A renormalized lower bound for the XXZ chain in a transverse field

Each site n ∈ ℤ has a spin ½, with Pauli matrices Xₙ, Yₙ, Zₙ, and

H = Σₙ [YₙYₙ₊₁ + ZₙZₙ₊₁ + 0.5 XₙXₙ₊₁ − 1.5 Zₙ].

Bound the ground-state energy per site, e, by consistent marginals that a matrix-product tensor compresses.

Bounds are rounded outwards (lower ones down, upper ones up). Gaps come from the printed numbers.

Turning every second spin by π about z makes the summand −YₙYₙ₊₁ + ZₙZₙ₊₁ − 0.5 XₙXₙ₊₁ − 1.5 Zₙ, and all below is in that frame. Take the matrix-product state with A(↑) = [[7, −4], [4, 2]] and A(↓) = [[−5, −4], [4, 1]]. On the entries 11, 12, 22 of a symmetric M, its transfer map M → ΣAMAᵀ is [[74, −16, 32], [8, −23, −12], [32, 24, 5]], with leading eigenvalue 86.39. Contracting with the left and right fixed points [[0.713, −0.021], [−0.021, 0.287]] and [[0.713, 0.021], [0.021, 0.287]] (shown rounded) gives ⟨YₙYₙ₊₁⟩ = 0.58002, ⟨ZₙZₙ₊₁⟩ = −0.45704, ⟨XₙXₙ₊₁⟩ = 0.51833 and ⟨Zₙ⟩ = 0.19023, so e ≤ −1.5815. Bond dimension χ = 48 gives e ≤ −1.6426. The best product state found has −1.2813, which puts the correlation energy at about 0.3613. Gaps to −1.6426, in brackets below, are fractions of that.

Minimizing the energy over density matrices of a window whose left and right marginals agree gives e ≥ −2.50001 on 2 sites (237%), −1.862 on 3 (61%), −1.742 on 4 (28%), −1.740 on 5 (27%), −1.686 on 6 (12%), −1.683 on 7 (11%) and −1.671 on 8 (7.9%), the last in 11 s.

Beyond six sites, keep only ω = (1⊗W⊗1)ρ(1⊗W⊗1)ᵀ, of side 4χ², where W sends the inner spins to the product of their matrices: ↑↑ → [[33, −36], [36, −12]], ↑↓ → [[−51, −32], [−12, −14]], ↓↑ → [[−51, 12], [32, −14]], ↓↓ → [[9, 16], [−16, −15]], and so on. If R and L multiply in one more spin's matrix on the right and on the left, the next length's ω′ ⪰ 0 has tr_right ω′ = (1⊗R)ω(1⊗R)ᵀ and tr_left ω′ = (L⊗1)ω(L⊗1)ᵀ. The state is also averaged over the rotation by π about z, which the six-site ρ must respect. The true state meets all these conditions whatever the tensor, so each entry below is a lower bound on e. A column ends when it stalls, closes the gap or reaches a preset length.

sites | side of ρ | the tensor above | a χ = 3 tensor with energy −1.606 | a χ = 4 tensor with energy −1.6347
8 | 256 | −1.673 (8.4%), 0.1 s | −1.672 (8.1%), 0.3 s | −1.672 (8.1%), 2 s
12 | 4096 | −1.663 (5.6%), 0.1 s | −1.657 (4.0%), 0.8 s | −1.656 (3.7%), 8 s
16 | 65536 | −1.662 (5.4%), 0.2 s | −1.6520 (2.6%), 1 s | −1.6497 (2.0%), 15 s
24 | 2²⁴ | −1.662 (5.4%), 0.3 s | −1.6502 (2.1%), 2 s | −1.6465 (1.1%), 29 s
32 | 2³² | not run | −1.6500 (2.0%), 4 s | not run

Compression leaves a gap of 0.0039 at best in this table, 7.3 times smaller than the 0.0284 of eight full sites. A random χ = 2 tensor gives −1.671 (7.9%) on 12 sites. Altogether −1.6465 ≤ e ≤ −1.6426. The lower bound comes from the table's entry for 24 sites and χ = 4, and the upper from the state with χ = 48, by separate certificates that are not printed.

uncertified mean, in the turned frame | optimum on 24 sites, χ = 4 | a trial state of large χ
YₙYₙ₊₁ | 0.6478 | 0.6510
ZₙZₙ₊₁ | −0.4523 | −0.4436
XₙXₙ₊₁ | 0.4854 | 0.4790
Zₙ | 0.2025 | 0.2057